Counting the levels of an electron and the charges 3 and −2 under −0.08 at R = 25

An electron in ℝ³ has H = −½Δ − 3/r_A + 2/r_B in atomic units, with A and B fixed 25 apart. How many states, not counting spin, lie below E = −0.08?

Intervals for energies are rounded outwards (lower ends down, upper ends up). The percentage comes from the printed numbers.

The united atom, of charge 1, has n < 5/2 there, or 1 + 4 = 5 states. Separate atoms, each shifted by the other charge over R, have 1 + 4 + 9 + 16 + 25 = 55 on A under −4/25. The classical phase space holds 53.0. None of this is a proof.

With ξ = (r_A+r_B)/25, η = (r_B−r_A)/25 and axial angular momentum ±m, 2r_Ar_B(H + 0.08) splits into
X = −∂(ξ²−1)∂ + m²/(ξ²−1) + 25(ξ²−1) − 25ξ and Y = −∂(1−η²)∂ + m²/(1−η²) + 25(1−η²) − 125η.
Its positive prefactor keeps the number of negative directions, so each pair of eigenvalues with αᵢ + βⱼ < 0 is one level under −0.08, whose united-atom name has l = j+m and n = i+l+1. On Laguerre and Legendre series X and Y are diagonal plus squares. Dropping all squares gives αᵢ ≥ 10(2i+m+1) − m²/4 − 28.75 and βⱼ ≥ l(l+1) − 125. Keeping the squares among the first N and L coefficients raises these floors, and setting the other coefficients to zero gives ceilings. That brackets the number of levels at each m:
N | L | m=0 | m=1 | m=2 | m=3 | m=4 | m≥5 | states | time
0 | 0 | 0–64 | 0–52 | 0–38 | 0–29 | 0–19 | 0–25 | 0–390 | 3 ms
2 | 3 | 2–50 | 2–39 | 2–27 | 1–19 | 0–10 | 0–7 | 12–254 | 30 ms
3 | 5 | 6–40 | 5–28 | 4–17 | 2–10 | 1–3 | 0–1 | 30–158 | 30 ms
4 | 7 | 10–30 | 8–20 | 5–10 | 3–4 | 1 | 0 | 44–100 | 40 ms
5 | 9 | 13–22 | 9–13 | 6 | 3 | 1 | 0 | 51–68 | 40 ms
6 | 12 | 14–15 | 9–10 | 6 | 3 | 1 | 0 | 52–55 | 50 ms
8 | 16 | 14 | 9 | 6 | 3 | 1 | 0 | 52 | 60 ms

Here are the eigenvalues, each certified to a unit in its last place, and the last β with which each α has a negative sum. All of them grow with m, so the first empty m ends the list.
m = 0: α = −16.6, 2.6, 25.5, 51.4, 79.9, 110.9, …; β = −106.9, −71.4, −37.9, −6.5, 22.8, …. −16.6 pairs up to −6.5 (1sσ to 4fσ); 2.6 pairs up to −6.5 (2sσ to 5fσ); 25.5 pairs up to −37.9 (3sσ to 5dσ); 51.4 pairs up to −71.4 (4sσ, 5pσ); 79.9 pairs up to −106.9 (5sσ).
m = 1: α = −8.1, 13.1, 37.6, 64.9, 94.7, …; β = −88.5, −54.0, −21.4, 9.0, …. −8.1 pairs up to −21.4 (2pπ to 4fπ); 13.1 pairs up to −21.4 (3pπ to 5fπ); 37.6 pairs up to −54.0 (4pπ, 5dπ); 64.9 pairs up to −88.5 (5pπ).
m = 2: α = 0.6, 23.6, 49.6, 78.3, …; β = −69.7, −36.1, −4.5, 24.9, …. 0.6 pairs up to −4.5 (3dδ to 5gδ); 23.6 pairs up to −36.1 (4dδ, 5fδ); 49.6 pairs up to −69.7 (5dδ).
m = 3: α = 9.4, 34.1, 61.6, …; β = −50.4, −17.6, 13.0, …. 9.4 pairs up to −17.6 (4fφ, 5gφ); 34.1 pairs up to −50.4 (5fφ).
m = 4: α = 18.2, 44.5, …; β = −30.6, 1.4, …. 18.2 pairs up to −30.6 (5gγ).
m = 5: α = 27.1, …; β = −10.1, …. No sum is negative.
That makes exactly 14 + 2×(9 + 6 + 3 + 1) = 52 states.

Compared with the united atom, 29 levels have sunk below −0.08. The last level in is 5gδ, in [−0.0896, −0.0895], and the first out is 5gπ, in [−0.0776, −0.0775]. Phase space was 1.9% too high.

At R = 12.5, X's last terms become 6.25(ξ²−1) − 12.5ξ, and Y's 6.25(1−η²) − 62.5η.
m = 0: α = −9.2, 0.2, 12.9, 28.2, 45.7, 65.2, …; β = −50.8, −27.9, −6.6, 13.0, …. −9.2 pairs up to −6.6 (1sσ to 3dσ); 0.2 pairs up to −6.6 (2sσ to 4dσ); 12.9 pairs up to −27.9 (3sσ, 4pσ); 28.2 pairs up to −50.8 (4sσ); 45.7 pairs up to −50.8 (5sσ).
m = 1: α = −5.6, 5.7, 19.9, 36.3, 54.8, …; β = −38.7, −16.6, 3.9, 22.7, …. −5.6 pairs up to 3.9 (2pπ to 4fπ); 5.7 pairs up to −16.6 (3pπ, 4dπ); 19.9 pairs up to −38.7 (4pπ); 36.3 pairs up to −38.7 (5pπ).
m = 2: α = −1.8, 11.2, 26.6, …; β = −26.1, −4.7, 15.2, …. −1.8 pairs up to −4.7 (3dδ, 4fδ); 11.2 pairs up to −26.1 (4dδ).
m = 3: α = 2.1, 16.6, …; β = −12.9, 8.0, …. 2.1 pairs up to −12.9 (4fφ).
m = 4: α = 6.1, …; β = 1.0, …. No sum is negative.
That makes exactly 10 + 2×(7 + 3 + 1) = 32 states. From R = 25, the list loses 4fσ, 5gγ, 5gφ, 5gδ, 5fφ, 5fδ, 5fπ, 5fσ, 5dδ, 5dπ, 5dσ and 5pσ.